A strict-correlation bound on the ground state of four electrons hopping on 9 sites of a simple cubic lattice

A finite lattice model has four spin-polarized electrons, at most one per site. The sites are A (0,0,0), B (1,0,0), C (0,1,0), D (1,1,0), E (2,1,0), F (1,2,0), G (1,1,1), H (2,1,1), J (1,2,1). The Coulomb pair energy 120/r is rounded to w = 120, 85, 69, 60, 54, 49 at squared distances r² = 1, 2, 3, 4, 5, 6. A trap 6r² around D gives the rounded site energies v = A 12, B 6, C 6, D 0, E 6, F 6, G 6, H 12, J 12. With n_i counting the particles on site i, the Hamiltonian is Ĥ = T + Σ v_i n_i + W, where W is the total repulsion and T hops with amplitude −t = −20 along the bonds AB, AC, BD, CD, DE, DF, DG, EH, FJ, GH, GJ. E₀ is its lowest eigenvalue.

Bounds are rounded outwards (lower ones down, upper ones up). Gaps come from the printed numbers.

The pair energies are
    B   C   D   E   F   G   H   J
A 120 120  85  54  54  69  49  49
B      85 120  85  60  85  69  54
C         120  60  85  85  54  69
D             120 120 120  85  85
E                  85  85 120  69
F                      85  69 120
G                         120 120
H                              85

Upper bounds. Without hopping, a best configuration (list of occupied sites) is BCEJ, with repulsion 85 + 85 + 54 + 60 + 69 + 69 = 422 and site energy 30, so E₀ ≤ 452. A trial vector from diagonalizing 126 states gives E₀ ≤ 380.35, with ⟨n⟩ = A 0.34, B 0.81, C 0.81, D 0.06, E 0.36, F 0.36, G 0.07, H 0.59, J 0.59 (rounding makes them total 3.99). Gaps are relative to the 71.65 that hopping gains.

Lower bounds. For any potential u, Ĥ = (T + Σ (v_i + u_i) n_i) + (W − Σ u_i n_i). The first part describes free fermions, and is at least the sum of its lowest filled levels, which are rounded down here. The second is classical, and is at least its minimum over the 126 configurations.
1. Take u = 0. The filled levels sum to −50.02 − 22.15 − 11.23 + 0.31 = −83.09. The classical minimum is 416, at BCHJ. So E₀ ≥ 332.91 (gap 66%).
2. Take u = −v, which leaves bare hopping. The filled levels sum to −54.79 − 30.89 − 20.00 − 6.69 = −112.37. The classical minimum is 422 + 30 = 452, at BCEJ (tied with BCFH and BCHJ). So E₀ ≥ 339.63 (gap 57%).
3. Take the mean field of the trial occupations, Σ_{j≠i} w_ij ⟨n_j⟩, rounded and shifted: u = (53, 0, 0, 170, 43, 43, 123, 0, 0). The filled levels sum to −10.18 − 2.46 + 3.25 + 6.00 = −3.39. The classical minimum is 533 − 389 = 144, at ADEG (tied with ADFG). So E₀ ≥ 140.61 (gap 335%).
4. Maximize over u, which is Kohn–Sham theory with the strictly correlated functional, and round: u = (0, 14, 14, 50, 14, 14, 32, 8, 8). The filled levels sum to −25.57 − 11.48 + 0.00 + 19.97 = −17.08. The classical minimum is 438 − 66 = 372, at ADHJ (tied with AEFG, BCEJ, BCFH and BCHJ). So E₀ ≥ 354.92 (gap 35%).

Before u is rounded, mixtures of the free ground states and of the classical minima share one density, A 0.53, B 0.47, C 0.47, D 0.26, E 0.49, F 0.49, G 0.27, H 0.51, J 0.51 (uncertified). The gap of 25.43 has two sources: the trial vector lies 8.52 above step 4's sum of levels and 16.91 above its classical minimum. Eight of the vector's likeliest configurations are
configuration | repulsion W | Σu | W − Σu above its minimum | probability
BCHJ | 85 + 69 + 54 + 54 + 69 + 85 = 416 | 44 | 0 | 0.202
BCEJ | 85 + 85 + 54 + 60 + 69 + 69 = 422 | 50 | 0 | 0.152
BCFH | 85 + 60 + 69 + 85 + 54 + 69 = 422 | 50 | 0 | 0.152
BCEF | 85 + 85 + 60 + 60 + 85 + 85 = 460 | 56 | 32 | 0.052
ABFH | 120 + 54 + 49 + 60 + 69 + 69 = 421 | 36 | 13 | 0.051
ACEJ | 120 + 54 + 49 + 60 + 69 + 69 = 421 | 36 | 13 | 0.051
ABHJ | 120 + 49 + 49 + 69 + 54 + 85 = 426 | 30 | 24 | 0.049
ACHJ | 120 + 49 + 49 + 54 + 69 + 85 = 426 | 30 | 24 | 0.049

Changing the hopping, with u optimized anew and each gap relative to that hopping's gain:
t | E₀ ≥, with u = 0 | E₀ ≥, best u | E₀ ≤ | gap
2 | 429.3 | 445.58 | 448.18 | 68%
8 | 399.3 | 417.14 | 429.57 | 55%
20 | 332.9 | 354.92 | 380.35 | 35%
80 | −3.7 | 32.16 | 70.10 | 9.9%
200 | −677.7 | −635.95 | −597.92 | 3.6%